Delsarte–Yudin and Cohn–Woo three-point bounds for 17 axes on ℝP³ with the frame potential (1 − r²)⁶

N = 17 undirected axes in ℝ⁴ act as classical particles. Two at an angle θ have the distance r = sin θ. (As unit quaternions they are orientations of a rigid body, and θ is half the rotation angle.) The energy E sums (1 − r²)⁶ over all 136 pairs, and E₀ is its minimum.

Bounds are rounded outwards (lower ones down, upper ones up). The percentages that pairs and triples leave or close come from the printed bounds, and shares of the slack are rounded so that they add up.

With t = cos²θ, a pair has f(t) = t⁶. The zonal polynomials of ℝP³ are P₁ = (4t − 1)/3, P₂ = (16t² − 12t + 1)/5, P₃ = (64t³ − 80t² + 24t − 1)/7, P₄ = (256t⁴ − 448t³ + 240t² − 40t + 1)/9, … By the addition theorem, each structure factor S_k = 1 + (2/17) Σ_pairs P_k(t) is a sum of squares. For h = Σ c_k P_k,
E = 144.5 c₀ − 8.5 h(1) + Σ_pairs (f − h) + 8.5 Σ_(k≥1) c_k S_k,
so E₀ ≥ 144.5 c₀ − 8.5 h(1) if h ≤ f and c₁, c₂, … ≥ 0.

Where should h touch f? The uniform moments are ⟨t^j⟩ = 1/4, 1/8, 5/64, … If S₁ to S_m vanished, a particle's 16 partners would have Σ t^j = 17⟨t^j⟩ − 1 = 13/4, 9/8, 21/64, … up to j = m. Rule m, the Gauss or Radau quadrature for these sums, puts w partners at each root t of a polynomial. As f's derivatives are nonnegative, its Hermite interpolant there is an h ≤ f. Each has c_k ≥ 0, and proves E₀ ≥ 8.5 Σ w f. The last column is the rule's own 1 + Σ w P_(m+1)(t), which no real configuration can make negative. All entries are calculated from the unrounded t and w.
m | polynomial | t (w) | f(t) | lower bound | S_(m+1)
1 | 64t − 13 | 0.203 (16) | 7.024×10⁻⁵ | 0.009 | −1.5
2 | t(26t − 9) | 0 (6.61), 9/26 (9.39) | 0, 0.001720 | 0.1372 | 0.56
At m = 3, 112t² − 24t − 3 has a root outside (0, 1). Rule 2 has S₄ = 2.8, S₅ = −0.45, S₆ = 1.2, S₇ = 1.3, S₈ = 1.2. Imposing S_k ≥ 0 up to k = 14 gives 0.1511.

For an explicit h of degree 2, round the nodes to 0, 0.35, 0.35 (doubled where h is tangent). Calculated unrounded and shown to 6 decimals, f's divided differences are
order 0: 0, 0.001838, 0.001838
order 1: 0.005252, 0.031513
order 2: 0.075031
h = 0.005252t + 0.075031t(t − 0.35)
= −0.021009t + 0.075031t²
= 0.004127 + 0.026449 P₁ + 0.023447 P₂.
Here f − h = t(t − 0.35)² f⁽³⁾(ξ)/6 ≥ 0, h(1) = 0.054023 and E₀ ≥ 0.137.

Could real particles follow rule 2? Call its shells A, B. The polynomials ℓ_a = Σ ℓ_ak P_k that are 1 on shell a and 0 on the others are 0.2778 − 2.1667 P₁, 0.7222 + 2.1667 P₁. Sums of their products would be uniform averages, so a pair in shell c, at t, would carry 17 Σ ℓ_ak ℓ_bk P_k(t)/n_k − ℓ_a(1)δ_bc − ℓ_b(1)δ_ac triangles with the other sides a and b, where n_k = 1, 9 counts harmonics. The table uses the unrounded t and ℓ.
ab on c | Gram determinant (best signs) | count
AA on A | 1 | 2.134
AB on A | 0.654 | 3.477
BB on A | 0.308 | 5.912
AA on B | 0.654 | 2.449
AB on B | 0.308 | 4.163
BB on B | 0.369 | 4.226
The counts aren't all integers.

For three distinct particles x, y, z let u = x·y, v = x·z, p = y·z − uv and q = (1 − u²)(1 − v²). The zonal polynomials of the azimuths about x become Q₀ = 1, Q₁ = p, Q₂ = (3p² − q)/2, Q₃ = (5p³ − 3pq)/2, Q₄ = (35p⁴ − 30p²q + 3q²)/8, Q₅ = (63p⁵ − 70p³q + 15pq²)/8, … Averaged over triples, for i, j of the parity of k, M_k[i, j] = 15⟨u^i v^j Q_k⟩ + ⟨u^(i+j) (1 − u²)^k⟩ is positive semidefinite, by the same addition theorem, and the Gram determinant requires q ≥ p². A semidefinite program adds this up to total degree D, and interval arithmetic verifies its bound.
D | moments | nearest shells t (w) with w > 0.06, uncertified | lower bound | seconds
8 | 14 | 0.01 (7.1), 0.35 (8.9) | no gain | 0.08
12 | 33 | 0.004 (5.4), 0.05 (1.8), 0.36 (8.8) | 0.1559 | 0.2
16 | 63 | 0.003 (4.2), 0.04 (3.2), 0.36 (8.6) | 0.1660 | 0.9
20 | 107 | 0.004 (3.8), 0.03 (3), 0.09 (0.7), 0.36 (8.5) | 0.1684 | 4.3
24 | 168 | 0.002 (3.8), 0.03 (3), 0.1 (0.7), 0.36 (8.4) | 0.1685 | 24

The best of 1000 numerical descents has, numerically, 5 kinds of site (6 + 6 + 3 + 1 + 1), with t from 0 to 0.420. Its verified energy gives 0.1685 ≤ E₀ ≤ 0.2065. Pairs alone leave 27% of the upper bound. Triples close 0% of that at D = 8, 8.7% at D = 12, 26.9% at D = 16, 31.2% at D = 20 and 31.4% at D = 24, leaving 18%.

At D = 16 the gain over pairs (uncertified) falls to 86% without q ≥ p², 32% without M₁, 38% without M₂, 13% without M₃, 75% without M₄ and 81% without M₅. It stays above 95% without M₀. These tests don't cover the other constraints. At D = 24, S₁ to S₆ are 0.00047, 0.021, 0.67, 2.4, 0.23, 0.62 in the relaxed optimum and 0.012, 0.056, 0.68, 2.2, 0.42, 0.61 in the trial. On the trial, the certificate's slack comes from M₄ (22%), penalized triangles (19%), M₅ (18%), M₀ (12%), M₂ (9%), M₃ (8%), M₁ (6%) and smaller terms (6%).